Mean-field theory and entanglement in the XY model on a graph of six sites and six bonds

Each site has a spin ½ with Pauli matrices X, Y, Z, and a string is a product of these. Is the lowest energy of a product of single-site states also a lower bound on the lowest eigenvalue E₀?
  (a) H = −X₁X₂ − 2X₂X₃ − 2X₃X₄ − 2X₃X₅ − 4X₄X₅ − 4X₅X₆ − 2Y₁Y₂ − Y₂Y₃ − Y₃Y₄ − 2Y₃Y₅ − 2Y₄Y₅ − 2Y₅Y₆
  (b) H = −X₁X₂ − 2X₂X₃ − X₃X₄ − 2X₃X₅ − 4X₄X₅ − X₅X₆ − 2Y₁Y₂ − Y₂Y₃ − Y₃Y₄ − 2Y₃Y₅ − Y₄Y₅ − Y₅Y₆

Bounds are rounded outwards (lower ones down, upper ones up). Percentages come from the rounded numbers as printed.

(a) Such a product, with Bloch vectors (xᵢ, yᵢ, zᵢ), has the energy E = −x₁x₂ − 2x₂x₃ − 2x₃x₄ − 2x₃x₅ − 4x₄x₅ − 4x₅x₆ − 2y₁y₂ − y₂y₃ − y₃y₄ − 2y₃y₅ − 2y₄y₅ − 2y₅y₆. Each vector has length at most 1, so with one Lagrange multiplier for each site,
  L = 2(x₁² + y₁²) + 4(x₂² + y₂²) + 6(x₃² + y₃²) + 6(x₄² + y₄²) + 10(x₅² + y₅²) + 4(x₆² + y₆²) ≤ 32,
and completing the squares gives
  2E + L = 4(−x₅ + x₆)² + 2(y₁ − y₂)² + (1/2)(2x₁ − x₂)² + (1/2)(2y₂ − y₃)² + (−y₅ + 2y₆)² + (1/14)(7x₂ − 4x₃)² + (2/3)(−x₃ + 3x₄ − 2x₅)² + (10/3)(−x₃ + x₅)² + (6/7)x₃² + (1/6)(−y₃ + 6y₄ − 2y₅)² + (1/48)(16y₃ − 7y₅)² + (117/16)y₅².
So every product of single-site states, and every mixture of them, has E ≥ −16.

Now allow entanglement, and start from the uniform mixture with X₁X₂ = Y₁Y₂ = X₃X₄ = X₄X₅ = X₅X₆ = 1. With c = cos θ and s = sin θ, U = exp(iθG/2) has U†PU = cP + i·sPG if P anticommutes with G. Apply U in turn for
  G = Y₁Z₂X₃, c₁ = 21/29, s₁ = 20/29
  G = X₄Z₅Y₆, c₂ = 24/25, s₂ = −7/25
  G = Y₄Z₅X₆, c₃ = 24/25, s₃ = −7/25
  G = Y₃X₄Z₅, c₄ = 40/41, s₄ = −9/41
Only products of the fixed strings have nonzero means in the starting state, so ⟨X₁X₂⟩ = 1, ⟨X₂X₃⟩ = s₁c₄ = 800/1189, ⟨X₃X₄⟩ = ⟨X₅X₆⟩ = c₃c₄ = 192/205, ⟨X₃X₅⟩ = c₂c₃ = 576/625, ⟨X₄X₅⟩ = c₂c₄ = 192/205, ⟨Y₁Y₂⟩ = c₁ = 21/29, ⟨Y₂Y₃⟩ = 0, ⟨Y₃Y₄⟩ = c₂s₃s₄ = 1512/25625, ⟨Y₃Y₅⟩ = −c₂s₄ = 216/1025, ⟨Y₄Y₅⟩ = −s₃ = 7/25, ⟨Y₅Y₆⟩ = −s₂c₄ = 56/205. This gives ⟨H⟩ = −1 − 2·(800/1189) − 2·(192/205) − 2·(576/625) − 4·(192/205) − 4·(192/205) − 2·(21/29) − 1512/25625 − 2·(216/1025) − 2·(7/25) − 2·(56/205) ≤ −16.5898. That is 3.7% deeper than the bound on products. So mean-field theory gives no lower bound, and every ground state is entangled.

On any set of mutually anticommuting strings P, Σ⟨P⟩² ≤ 1, because the operator Σ⟨P⟩P has the mean Σ⟨P⟩² and squares to that same number. These inequalities can be added with weights. The weighted sets
  5 × {X₂X₃, Y₁Y₂}
  2 × {X₁X₂, Y₂Y₃}
  1 × {X₃X₄, Y₂Y₃}
  3 × {X₃X₅, Y₃Y₄}
  3 × {X₃X₄, Y₃Y₅}
  2 × {X₄X₅, Y₃Y₅}
  2 × {X₅X₆, Y₃Y₅}
  7 × {X₅X₆, Y₄Y₅}
  1 × {X₃X₅, Y₅Y₆}
  6 × {X₄X₅, Y₅Y₆}
add up to 2⟨X₁X₂⟩² + 5⟨X₂X₃⟩² + 4⟨X₃X₄⟩² + 4⟨X₃X₅⟩² + 8⟨X₄X₅⟩² + 9⟨X₅X₆⟩² + 5⟨Y₁Y₂⟩² + 3⟨Y₂Y₃⟩² + 3⟨Y₃Y₄⟩² + 7⟨Y₃Y₅⟩² + 7⟨Y₄Y₅⟩² + 7⟨Y₅Y₆⟩² ≤ 32. By Cauchy–Schwarz, with each squared coupling divided by its coefficient in that sum,
  ⟨H⟩² ≤ 32·(1/2 + 4/5 + 4/4 + 4/4 + 16/8 + 16/9 + 4/5 + 1/3 + 1/3 + 4/7 + 4/7 + 4/7) = 103408/315,
so all states have ⟨H⟩ ≥ −18.1185.

Hence −18.1185 ≤ E₀ ≤ −16.5898, a gap of 9.2% of the trial energy's depth below the spectrum's mean (at 0). Numerically (uncertified) E₀ ≈ −17.2156, so the lower bound has 59% of the slack.

(b) Here E = −x₁x₂ − 2x₂x₃ − x₃x₄ − 2x₃x₅ − 4x₄x₅ − x₅x₆ − 2y₁y₂ − y₂y₃ − y₃y₄ − 2y₃y₅ − y₄y₅ − y₅y₆. With
  L = 2(x₁² + y₁²) + 4(x₂² + y₂²) + 5(x₃² + y₃²) + 5(x₄² + y₄²) + 7(x₅² + y₅²) + (x₆² + y₆²) ≤ 24,
we have
  2E + L = (−x₅ + x₆)² + 2(y₁ − y₂)² + (−y₅ + y₆)² + (1/2)(2x₁ − x₂)² + (1/2)(2y₂ − y₃)² + (1/14)(7x₂ − 4x₃)² + (2/3)(−x₃ − 2x₄ + 3x₅)² + (7/3)(−x₃ + x₄)² + (6/7)x₃² + (1/5)(−y₃ + 5y₄ − y₅)² + (1/145)(−11y₃ + 29y₅)² + (201/58)y₃².
So every product of single-site states has E ≥ −12.

Now allow entanglement, and start from the uniform mixture with X₁X₂ = Y₁Y₂ = X₃X₅ = X₄X₅ = X₅X₆ = 1. Apply U in turn for
  G = Y₁Z₂X₃, c₁ = 21/29, s₁ = 20/29
  G = Y₃X₄Z₅, c₂ = 24/25, s₂ = −7/25
  G = X₃Y₄Z₅, c₃ = 24/25, s₃ = −7/25
  G = X₁Z₂Y₃, c₄ = 24/25, s₄ = −7/25
Then ⟨X₁X₂⟩ = c₄ = 24/25, ⟨X₂X₃⟩ = s₁c₂ = 96/145, ⟨X₃X₄⟩ = c₂c₃c₄ = 13824/15625, ⟨X₃X₅⟩ = c₃c₄ = 576/625, ⟨X₄X₅⟩ = c₂ = 24/25, ⟨X₅X₆⟩ = c₂c₃ = 576/625, ⟨Y₁Y₂⟩ = c₁ = 21/29, ⟨Y₂Y₃⟩ = −s₄ = 7/25, ⟨Y₃Y₄⟩ = s₂s₃ = 49/625, ⟨Y₃Y₅⟩ = −s₂ = 7/25, ⟨Y₄Y₅⟩ = −s₃ = 7/25, ⟨Y₅Y₆⟩ = 0. This gives ⟨H⟩ = −24/25 − 2·(96/145) − 13824/15625 − 2·(576/625) − 4·(24/25) − 576/625 − 2·(21/29) − 7/25 − 49/625 − 2·(7/25) − 7/25 ≤ −12.4203. That is 3.5% deeper than the bound on products, so the ground state is entangled.

The weighted sets
  5 × {X₂X₃, Y₁Y₂}
  2 × {X₁X₂, Y₂Y₃}
  1 × {X₃X₄, Y₂Y₃}
  3 × {X₃X₅, Y₃Y₄}
  6 × {X₄X₅, Y₃Y₅}
  1 × {X₃X₄, Y₄Y₅}
  2 × {X₅X₆, Y₄Y₅}
  1 × {X₃X₅, Y₅Y₆}
  2 × {X₄X₅, Y₅Y₆}
add up to 2⟨X₁X₂⟩² + 5⟨X₂X₃⟩² + 2⟨X₃X₄⟩² + 4⟨X₃X₅⟩² + 8⟨X₄X₅⟩² + 2⟨X₅X₆⟩² + 5⟨Y₁Y₂⟩² + 3⟨Y₂Y₃⟩² + 3⟨Y₃Y₄⟩² + 6⟨Y₃Y₅⟩² + 3⟨Y₄Y₅⟩² + 3⟨Y₅Y₆⟩² ≤ 23. By Cauchy–Schwarz,
  ⟨H⟩² ≤ 23·(1/2 + 4/5 + 1/2 + 4/4 + 16/8 + 1/2 + 4/5 + 1/3 + 1/3 + 4/6 + 1/3 + 1/3) = 1863/10,
so all states have ⟨H⟩ ≥ −13.6492.

Hence −13.6492 ≤ E₀ ≤ −12.4203, a gap of 9.9% of the trial energy's depth below the spectrum's mean (at 0). Numerically E₀ ≈ −12.8369, so the lower bound has 66% of the slack.